Choosing moments to bound the energy of an acyclic C₁₃H₁₅ cation in the Hubbard model

The neutral parent is C₁₃H₁₅, with the SMILES [CH2]C(=C)C(C=C)=C(C=C)C(=C)C=C. Its 13 carbons, numbered in that order, have one π orbital each, and the 12 bonds are 1–2–3, 4–5–6, 7–8–9, 10–11, 12–13, 2–4, 4–7, 7–10 and 10–12. The Hamiltonian is H = −t Σ hᵢⱼ + U Σ nᵢ↑nᵢ↓, where hᵢⱼ = Σσ (c†ᵢσ cⱼσ + h.c.) hops along a bond. Here t = 1 and U = 2, so energies are in units of t.

E₀ is the lowest energy of this finite lattice model with 12 π electrons. Which of 10 families of constraints raise a lower bound on it most cheaply?

Bounds are rounded outwards (lower ones down, upper ones up), and in the table of candidates, shares between 1.5% and 2% are rounded down. Unless stated otherwise, gaps and percentages come from the printed numbers.

The Hückel levels are ±2.282, ±1.774, ±1.309, ±1.157, ±0.696, ±0.332 and 0, so 12 free electrons close a shell below a gap of 0.332, at a total of −15.10. With the interaction, the best determinant found, with Sᶻ = 1, gives E₀ ≤ −9.727, and a matrix-product state of bond dimension 200 gives E₀ ≤ −10.554. Their difference, 0.827, serves as the correlation energy.

A ground state makes the matrix ⟨A†B⟩ positive semidefinite for A, B in any list of operators, and has ⟨A†(Σnᵢ − 12)⟩ = 0, so the least ⟨H⟩ under these conditions is a lower bound. The first list has 1, cᵢσ, nᵢ, nᵢ↑nᵢ↓, cᵢ↑cᵢ↓, the spins Sᵢ and their adjoints. Averaging over spin rotations and the symmetry (1↔3) leaves 492 unknown moments, and the bound is −15.099, which up to rounding is no better than dropping the interaction. No state has the optimal moments found. They make atom 12 empty, single and double with probabilities p₀ = 0.000, p₁ = 1.000 and p₂ = 0.000, for which Cauchy–Schwarz limits √(⟨h₁₀,₁₂⟩² + ⟨h₁₂,₁₃⟩²) to √(8p₁)(√p₀ + √p₂) = 0.00, yet they have √(0.817² + 1.818²) = 1.99.

At atom 2 the equations of motion are
  [c₂↑, H] = −c₁↑ − c₃↑ − c₄↑ + 2n₂↓c₂↑,
  [n₂↓c₂↑, H] = 2n₂↓c₂↑ − (n₂↓c₁↑ − S⁻₂c₁↓ + c†₁↓c₂↑c₂↓) − (n₂↓c₃↑ − S⁻₂c₃↓ + c†₃↓c₂↑c₂↓) − (n₂↓c₄↑ − S⁻₂c₄↓ + c†₄↓c₂↑c₂↓).
They suggest some of these 10 candidates, each taken together with adjoints, spin-rotated images and i ↔ j:
- Hubbard operators: nᵢ↓cᵢ↑ on the 13 atoms
- bond hops: c†ᵢσ cⱼσ′ on the 12 bonds
- spin-dressed electrons: Sᶻᵢcⱼ↑ + S⁻ᵢcⱼ↓ on the 12 bonds
- pair-dressed holes: c†ⱼ↓cᵢ↑cᵢ↓ on the 12 bonds
- exchange operators: Sᵢ·Sⱼ on the 12 bonds
- distant spin dressings: Sᶻᵢcₖ↑ + S⁻ᵢcₖ↓ on the 15 pairs i, k two bonds apart
- distant charge dressings: nᵢcₖ↑ on the 15 pairs i, k two bonds apart
- two-site density matrices: ρ ⪰ 0 on the 12 bonds
- three-site density matrices: ρ ⪰ 0 on the 15 connected triples
- stationarity conditions: ⟨[H, A†B]⟩ = 0, true of any eigenstate, for A and B of the form cᵢ↑ or nᵢ↓cᵢ↑

Each round tries every candidate left. The table gives the share of the remaining gap that it closes, and in brackets the moments that it adds. Of those that close at least 2% and a third of the round's largest share, the best per added moment is kept. A row ends when its family is kept, and too large means over 3500 moments. We stop after six rounds. Figures for sets whose bounds aren't printed use unrounded values.

candidate | round 1 | round 2 | round 3 | round 4 | round 5 | round 6
Hubbard operators | 83% (200) | 71% (167)
bond hops | 77% (565) | 61% (543) | 11% (543) | 8% (502) | 3% (420) | 1.7% (420)
spin-dressed electrons | 0% (465) | 50% (432) | 51% (654)
pair-dressed holes | 56% (441) | 28% (419) | 13% (641) | 23% (990) | 18% (840) | 14% (840)
exchange operators | 0% (278) | 0% (278) | 0% (278) | 0% (278) | 0% (210) | 0% (210)
distant spin dressings | 0% (632) | 8% (632) | 39% (843) | 38% (1303) | 29% (1249) | too large
distant charge dressings | 0.1% (625) | 1% (625) | 12% (836) | 2% (1340) | 3% (1232) | too large
two-site density matrices | 44% (33)
three-site density matrices | 73% (1000) | 52% (967) | 38% (926) | 33% (776)
stationarity conditions | 0% (265) | 2% (254) | 11% (191) | 3% (191) | 10% (159)

round | added | moments | largest block | seconds for the kept set | E₀ ≥ | gap/correlation energy
1 | two-site density matrices | 525 | 24 | 0.4 | −13.092 | 307%
2 | Hubbard operators | 692 | 24 | 0.6 | −11.297 | 90%
3 | spin-dressed electrons | 1346 | 46 | 2.5 | −10.921 | 44%
4 | three-site density matrices | 2122 | 46 | 7.6 | −10.801 | 30%
5 | stationarity conditions | 2281 | 46 | 9.6 | −10.776 | 27%
6 | pair-dressed holes | 3121 | 68 | 21 | −10.745 | 23%

The spin-dressed electrons work together with the two-site density matrices: they raise the bound by under 0.001 in round 1, but by 1.256 in round 2. Once the Hubbard operators are in, the gain from bond hops falls from 1.546 to 0.082. Leaving one family out of the final set multiplies its gap by 1.00 (two-site density matrices), 1.95 (Hubbard operators), 1.77 (spin-dressed electrons), 1.43 (three-site density matrices), 1.07 (stationarity conditions) and 1.16 (pair-dressed holes).

Here are some uncertified moments of the optima found, beside the symmetry-averaged trial state's. Spin correlations are left out where the energy needn't fix them yet.

moment | round 1 | round 2 | round 6 | trial state
⟨n₁⟩ | 0.658 | 0.927 | 0.879 | 0.957
⟨n₂⟩ | 0.889 | 0.909 | 0.928 | 0.962
⟨n₄⟩ | 0.939 | 0.877 | 0.873 | 0.847
⟨n₅⟩ | 1.001 | 0.938 | 0.955 | 0.940
⟨n₆⟩ | 0.988 | 0.923 | 0.927 | 0.889
⟨n₁↑n₁↓⟩ | 0.016 | 0.049 | 0.064 | 0.085
⟨n₂↑n₂↓⟩ | 0.078 | 0.148 | 0.159 | 0.173
⟨n₄↑n₄↓⟩ | 0.029 | 0.092 | 0.123 | 0.128
⟨n₅↑n₅↓⟩ | 0.082 | 0.138 | 0.149 | 0.149
⟨n₆↑n₆↓⟩ | 0.076 | 0.077 | 0.102 | 0.098
⟨h₁₂⟩ | 1.214 | 1.210 | 1.163 | 1.151
⟨h₂₄⟩ | 0.940 | 0.811 | 0.845 | 0.846
⟨h₄₅⟩ | 1.214 | 1.028 | 0.948 | 0.962
⟨h₄₇⟩ | 0.981 | 0.993 | 1.054 | 1.017
⟨h₅₆⟩ | 1.461 | 1.487 | 1.529 | 1.523
⟨S₁·S₂⟩ | – | – | −0.222 | −0.233
⟨S₂·S₄⟩ | – | – | −0.098 | −0.098
⟨S₄·S₅⟩ | – | – | −0.142 | −0.128
⟨S₄·S₇⟩ | – | – | −0.145 | −0.125

The mean occupations per one-electron orbital, each rounded on its own, are:

level | round 1 | round 2 | round 6 | trial state
−2.282 | 1.993 | 1.972 | 1.967 | 1.961
−1.774 | 1.968 | 1.957 | 1.938 | 1.942
−1.309 | 1.980 | 1.929 | 1.912 | 1.917
−1.157 | 1.974 | 1.910 | 1.897 | 1.906
−0.696 | 1.958 | 1.725 | 1.852 | 1.866
−0.332 | 1.746 | 1.155 | 1.191 | 0.986
0.000 | 0.182 | 0.829 | 0.775 | 1.000
0.332 | 0.043 | 0.234 | 0.138 | 0.095
0.696 | 0.029 | 0.139 | 0.118 | 0.110
1.157 | 0.027 | 0.068 | 0.078 | 0.074
1.309 | 0.034 | 0.059 | 0.067 | 0.066
1.774 | 0.061 | 0.021 | 0.041 | 0.045
2.282 | 0.006 | 0.001 | 0.027 | 0.031

With the multipliers checked in interval arithmetic, the families kept give −10.745 ≤ E₀ ≤ −10.554. For other values of U, here is the bracket with the first list and Hubbard operators, and the share of it that one more family closes.

U | 1 | 4 | 8 | 16
E₀ ≤ | −12.416 | −8.019 | −5.612 | −4.025
E₀ ≥ | −12.841 | −9.342 | −7.359 | −5.908
bond hops | 8% | 9% | 5% | 2%
spin-dressed electrons | 46% | 50% | 51% | 54%
pair-dressed holes | 10% | 6% | 4% | 3%
exchange operators | 0% | 0% | 0% | 0%
distant spin dressings | 38% | 35% | 32% | 31%
distant charge dressings | 13% | 9% | 7% | 10%
two-site density matrices | 6% | 8% | 27% | 55%
three-site density matrices | 32% | 47% | 59% | 74%
stationarity conditions | 1% | 1% | 1% | 1%